Which solvable potential comes closest to the Yukawa (Debye–Hückel) potential?

In the continuum in three dimensions, H = −½∇² + V(r) in atomic units, with V(r) = −e^(−0.01r)/r. With n radial nodes, bound the levels (n = 2, ℓ = 1), (n = 0, ℓ = 4), (n = 3, ℓ = 0) and (n = 0, ℓ = 6) by pointwise comparison with solvable potentials. Errors, in brackets, are relative to the binding energy.

Bounds are rounded outwards (lower ones down, upper ones up); bounds on U − W may have an extra margin. Errors and the gap come from the printed numbers.

Let U be V plus the centrifugal term. If U − W ≥ c everywhere, min–max puts each level above c plus W's level, and U − W ≤ c puts it below. Each c is proved in interval arithmetic, for rounded parameters. Only some of the forms tried are listed. On each side the last is the best, leaving aside any that barely improves on a simpler one. Errors are measured from the middle of the node count's interval.

For n = 2, ℓ = 1, U = −e^(−0.01r)/r + 1/r², and a validated node count gives −0.022314 < E < −0.022313.
- The Kratzer form, W = ½[s(s − 1)/r² − b/r], has the level ½[−b²/(2n + 2s)²]. With s = 1.8 and b = 1.79: W = 0.72/r² − 0.895/r and U − W ≥ −0.00011, tightest at r ≈ 5.4 and ∞. Adding ½[−(1.79/7.6)²] ≈ −0.02774 gives E ≥ −0.0279 (25%).
- The Eckart form, W = ½[s(s − 1)α²/sinh²(αr) − bα coth(αr)], has the level ½[−b²/(2n + 2s)² − α²(n + s)²] if b > 2α(n + s)². With α = 0.011, s = 2 and b = 2: W = 0.000121/sinh²(0.011r) − 0.011 coth(0.011r) and U − W ≥ 0.0078442, tightest at r ≈ 38. Adding ½[−(2/8)² − 0.044²] ≈ −0.03222 gives E ≥ −0.0244 (9.4%).
- Coulomb, with s = 2 and b = 1.98: W = 1/r² − 0.99/r and U − W ≤ 0.00862, tightest at r ≈ 15. Adding ½[−(1.98/8)²] ≈ −0.030628 gives E ≤ −0.02200 (1.4%).
- Eckart, with α = 0.0095, s = 2 and b = 1.99: W = 0.00009025/sinh²(0.0095r) − 0.0094525 coth(0.0095r) and U − W ≤ 0.009454, tightest at r ≈ 19 and 820. Adding ½[−(1.99/8)² − 0.038²] ≈ −0.031660 gives E ≤ −0.02220 (0.51%).
- From above, the search found no gain from moving s away from 2 in the Coulomb form.
The gap is 9.9%. This is how far the two best curves lie from U:
r | 2.9 | 12 | 24 | 31 | 40
probability inside r | 2% | 15% | 49% | 84% | 98%
Eckart, below | 0.00217 | 0.00210 | 0.00205 | 0.00203 | 0.00203
Eckart, above | 0.00120 | 0.00006 | 0.00003 | 0.00006 | 0.00012

For n = 0, ℓ = 4, U = −e^(−0.01r)/r + 10/r², and a validated node count gives −0.01126617 < E < −0.01126616.
- Eckart, with α = 0.011, s = 4.99 and b = 1.99: W = 0.00120456105/sinh²(0.011r) − 0.010945 coth(0.011r) and U − W ≥ 0.01011085, tightest at r ≈ 31. Adding ½[−(1.99/9.98)² − 0.05489²] ≈ −0.02138640 gives E ≥ −0.0112756 (0.084%).
- Coulomb, with s = 5 and b = 1.94: W = 10/r² − 0.97/r and U − W ≤ 0.007653, tightest at r ≈ 27. Adding ½[−(1.94/10)²] ≈ −0.018818 gives E ≤ −0.01116 (0.94%).
- Eckart, with α = 0.0097, s = 5 and b = 1.99: W = 0.0009409/sinh²(0.0097r) − 0.0096515 coth(0.0097r) and U − W ≤ 0.0097475, tightest at r ≈ 19. Adding ½[−(1.99/10)² − 0.0485²] ≈ −0.0209766 gives E ≤ −0.011229 (0.33%).

For n = 3, ℓ = 0, U = −e^(−0.01r)/r, and a validated node count gives −0.0223562 < E < −0.0223561.
- Coulomb, with s = 1 and b = 2: W = −1/r and U − W ≥ 0, tightest at r = ∞. Adding ½[−(2/8)²] ≈ −0.03125 gives E ≥ −0.0313 (40%).
- Kratzer, with s = 0.93 and b = 1.93: W = −0.03255/r² − 0.965/r and U − W ≥ 0, tightest at r ≈ 1.9 and ∞. Adding ½[−(1.93/7.86)²] ≈ −0.03015 gives E ≥ −0.0302 (35%).
- Eckart, with α = 0.011, s = 1 and b = 2: W = −0.011 coth(0.011r) and U − W ≥ 0.0098345, tightest at r ≈ 38. Adding ½[−(2/8)² − 0.044²] ≈ −0.0322180 gives E ≥ −0.022384 (0.12%).
- Coulomb, with s = 1 and b = 1.98: W = −0.99/r and U − W ≤ 0.00862, tightest at r ≈ 15. Adding ½[−(1.98/8)²] ≈ −0.030628 gives E ≤ −0.02200 (1.6%).
- Eckart, with α = 0.0095, s = 1 and b = 1.99: W = −0.0094525 coth(0.0095r) and U − W ≤ 0.009453, tightest at r = ∞. Adding ½[−(1.99/8)² − 0.038²] ≈ −0.031660 gives E ≤ −0.02220 (0.70%).

For n = 0, ℓ = 6, U = −e^(−0.01r)/r + 21/r², and a validated node count gives −0.00250772 < E < −0.00250771.
- Eckart, with α = 0.0099, s = 6.93 and b = 1.93: W = 0.0020138555745/sinh²(0.0099r) − 0.0095535 coth(0.0099r) and U − W ≥ 0.00953394, tightest at r ≈ 79. Adding ½[−(1.93/13.86)² − 0.068607²] ≈ −0.01204869 gives E ≥ −0.0025148 (0.28%).
- Coulomb, with s = 7 and b = 1.79: W = 21/r² − 0.895/r and U − W ≤ 0.005783, tightest at r ≈ 55. Adding ½[−(1.79/14)²] ≈ −0.008174 gives E ≤ −0.00239 (4.7%).
- Eckart, with α = 0.0097, s = 7 and b = 1.96: W = 0.00197589/sinh²(0.0097r) − 0.009506 coth(0.0097r) and U − W ≤ 0.0096115, tightest at r ≈ 51. Adding ½[−(1.96/14)² − 0.0679²] ≈ −0.0121052 gives E ≤ −0.002493 (0.59%).

By these comparisons, the step from (n = 3, ℓ = 0) up to (n = 2, ℓ = 1) is between −0.0022 and 0.0002, which leaves their order open.